Particular solutions in a convex pentagon

The vertices are A(0, 0), B(9, 0), C(9, 3), D(1, 3) and E(0, 1), anticlockwise. Enclose the lowest eigenvalues of the continuum −∇² with hard walls.

Bounds are rounded outwards (lower ones down, upper ones up), and the relative error ε is rounded up.

In polar coordinates about a corner, with θ = 0 on the next side and continuous across the polygon, write [ν] = J_ν(1.11r) sin νθ. If ν is a multiple of 180°/angle, this vanishes on both adjacent sides. The sum u of the terms below solves −∇²u = 1.11²u exactly, and is fitted to be small on the walls. Every fit starts from an accurate finite-element estimate of the level.

corner | angle | terms | r, θ at (4.5, 1.5) | value there
A | 90° | 0.56[2] + 1.16[4] + 0.94[6] | 4.743, 18.4° | 0.571
B | 90° | −1.51[2] + 1.01[4] | 4.743, 71.6° | −0.348
C | 90° | 2.28[2] + 1.79[4] | 4.743, 18.4° | 0.627
D | 116.57° | 0.77[1.544] − 1.4[3.088] + 0.95[4.633] | 3.808, 93.4° | 0.817
E | 153.43° | 0.48[1.173] + 0.81[2.346] − 0.28[3.519] − 1.66[4.693] − 0.64[5.866] | 4.528, 96.3° | −0.664

side | u at its midpoint, corner by corner | proved bound on its size along the side
AB | −0.0584 + 0.2396 − 0.1711 = 0.0101 | 0.018
BC | −0.1301 − 0.2086 + 0.3391 = 0.0004 | 0.016
CD | 0.0909 − 0.0230 − 0.0740 = −0.0061 | 0.0088
DE | 0.0583 + 0.0411 − 0.0969 = 0.0025 | 0.016
EA | 0.0061 + 0.0314 − 0.0313 = 0.0062 | 0.0067

On the disc of radius 1.5 about (4.5, 1.5), the angular mean of u is 1.003 J₀(1.11r), whose square integrates to 1.003²π×1.5²(J₀² + J₁²), with J₀ = 0.418 and J₁ = 0.575 at the rim. So ‖u‖ ≥ 1.89. Then ε = (wall maximum)√area/‖u‖ ≤ 0.018√26/1.89 ≤ 0.049, and Moler–Payne puts a level between 1.11²/(1 ± ε), in [1.17, 1.30]. It is λ₁, since finite elements prove λ₂ ≥ 1.61. Longer sums, with the wavenumber refitted, give:

terms | relative error ε | lower | upper | time
16 | 0.057 | 1.16 | 1.31 | 0.2 s
24 | 0.0013 | 1.2278 | 1.2311 | 0.3 s
32 | 9.0×10⁻⁵ | 1.22938 | 1.22962 | 0.4 s
40 | 1.3×10⁻⁵ | 1.229483 | 1.229516 | 0.4 s
48 | 0.00011 | 1.22936 | 1.22964 | 0.5 s

With one corner left out and all 32 terms placed at the others, ε is 0.010 without D (ν = 1.544), 0.0073 without E (ν = 1.173), 0.00033 without B (ν = 2), 0.00012 without A (ν = 2) and 6.8×10⁻⁵ without C (ν = 2).

Higher levels are enclosed in the same way, and numbered by finite-element bounds on their neighbours.

level | the one before ≤ | the next ≥ | ε, 48 terms | enclosure
2 | 1.23 | 2.26 | 0.00033 | 1.6266 to 1.6278
3 | 1.63 | 3.15 | 4.2×10⁻⁵ | 2.28665 to 2.28685
4 | 2.29 | 4.26 | 0.00025 | 3.2003 to 3.2020